Bounds from concavity in the Kondo lattice model on the trimerized chain at n = 4/9

Spin-½ electrons move on an infinite one-dimensional lattice with sites A, B and C in each cell. Each site i also has a localized spin ½, labelled i′. Each cell's bonds, with the far end's cell offset in brackets, are of two types:
  α (in trimers): A–B, B–C, with t = 1
  β (between trimers): C–A(1), with t = 0.7
Each site has two bonds.

  H = −Σ_bonds t T_ij + Σ_sites J_K S_i·S_i′,

with T_ij = Σ_σ (c†_iσ c_jσ + h.c.), n_i = n_i↑ + n_i↓ and S_i the spin at i. Here J_K = 3. There are n = 4/9 electrons per site, or 4/3 per cell, and e is the ground-state energy per site. Let x = 0.7 be the hopping on the β bonds. What do energy bounds at other values of x prove about w = ⟨∂H/∂x⟩ per site, in any ground state at x = 0.7?

Bounds on e and w are rounded outwards (lower ones down, upper ones up). Gaps come from the printed numbers.

Here w = −(1/3)⟨T_ij on β bonds⟩, averaged over equivalent terms. The ground state at x = 0.7 is a trial state at any other x, so e(x) ≤ e(0.7) + (x − 0.7)w. A lower bound at a larger x therefore limits w from below, and one at a smaller x from above.

Lower bounds come from Anderson's argument. In a symmetry-averaged state equivalent terms have equal means, so one cell of H − μ Σ n_i has the same mean as any cluster operator h with the same total coefficient for each type of term. That mean is at least the lowest level of h over all particle numbers. The equivalent sites are A ~ C. The coefficients are optimized on the sites B0 C0 A1, and then on A0 B0 C0 A1 B1, there with T_ij and S_i·S_j allowed on further pairs, in 5 s a point. Sites are named by position, so B1 is site B of cell 1. Upper bounds are from matrix-product states of bond dimension up to 56. The gap between the two is given relative to the energy that the upper bound gains over uncorrelated sites, filled at random so as to minimize just the on-site terms.

At x = 0.7, with sites numbered from 1 as listed, the coefficients on three sites, at μ = −2.78, round to
  h = −2 T_12 − 0.7 T_23 + 4.67 S_2·S_2′ + 1.33 S_3·S_3′ + 3 S_1·S_1′ + 4.6 n_2 + 0.96 n_3 + 2.78 n_1.
With 0, 1, 2, … electrons the lowest levels are about 0.00, −0.850, −0.855, 0.49, 2.62, 7.81, 16.68. The proved minimum gives e ≥ [−0.8553 − 2.78 × 4/3]/3 ≥ −1.5207. A separate certificate, not shown, has less rounded coefficients, and its own minimum over all particle numbers gives −1.5196.

At x = 1.4, the coefficients on three sites, at μ = −2.69, round to
  h = −2 T_12 − 1.4 T_23 + 3.98 S_2·S_2′ + 2.02 S_3·S_3′ + 3 S_1·S_1′ + 3.84 n_2 + 1.54 n_3 + 2.69 n_1.
The levels are about 0.00, −1.328, −1.330, −0.13, 3.08, 8.15, 16.14. The proved minimum gives e ≥ [−1.3301 − 2.69 × 4/3]/3 ≥ −1.6390. A separate certificate with less rounded coefficients gives −1.6386.

The table's other lower bounds, including all those on 5 sites, come from separate certificates that are not shown. Unless stated otherwise, what follows uses the better lower bound in each row.
x | lower bound, 3 sites | lower bound, 5 sites | upper bound | uncorrelated sites | gap
0 | −1.4552 | −1.3386 | – | – | –
0.175 | −1.4654 | −1.3555 | – | – | –
0.35 | −1.4801 | −1.3772 | −1.3631 | −1.0000 | 3.9%
0.525 | −1.4982 | −1.4022 | – | – | –
0.7 | −1.5196 | −1.4301 | −1.4059 | −1.0000 | 6.0%
1.05 | −1.5725 | −1.4938 | – | – | –
1.4 | −1.6386 | −1.5674 | −1.5373 | −1.0000 | 5.6%
2.1 | −1.8045 | −1.7397 | – | – | –
2.8 | −2.0055 | −1.9424 | – | – | –

The chords from x = 0.7 are:
  to 0: w ≤ (−1.4059 + 1.3386)/0.7 ≤ −0.096
  to 0.175: w ≤ (−1.4059 + 1.3555)/0.525 ≤ −0.096
  to 0.35: w ≤ (−1.4059 + 1.3772)/0.35 ≤ −0.082
  to 0.525: w ≤ (−1.4059 + 1.4022)/0.175 ≤ −0.021
  to 1.05: w ≥ (−1.4938 + 1.4059)/0.35 ≥ −0.252
  to 1.4: w ≥ (−1.5674 + 1.4059)/0.7 ≥ −0.231
  to 2.1: w ≥ (−1.7397 + 1.4059)/1.4 ≥ −0.239
  to 2.8: w ≥ (−1.9424 + 1.4059)/2.1 ≥ −0.256
So −0.231 ≤ w ≤ −0.096, from x = 1.4 and 0. The trial state has −0.147 (uncertified). With three sites the range is −0.285 to 0.071. The short chord to 1.05 is not the best, and over so small a step the gap 0.0242 amounts to 0.069 in w.

At x = 0.35 the best chords go to 1.05 and 0: w ≥ (−1.4938 + 1.3631)/0.7 ≥ −0.187 and w ≤ (−1.3631 + 1.3386)/0.35 ≤ −0.070, against −0.097 in the trial state.
At x = 1.4 the best chords go to 2.1 and 0.525: w ≥ (−1.7397 + 1.5373)/0.7 ≥ −0.290 and w ≤ (−1.5373 + 1.4022)/0.875 ≤ −0.154, against −0.223 in the trial state.
These two ranges overlap, so they do not prove that w changes at all. Concavity also fills in the table: e(0.875) is at least the average of −1.4301 and −1.4938, so at least −1.4620, and at most −1.4059 + 0.175 × (−0.096) ≤ −1.4227.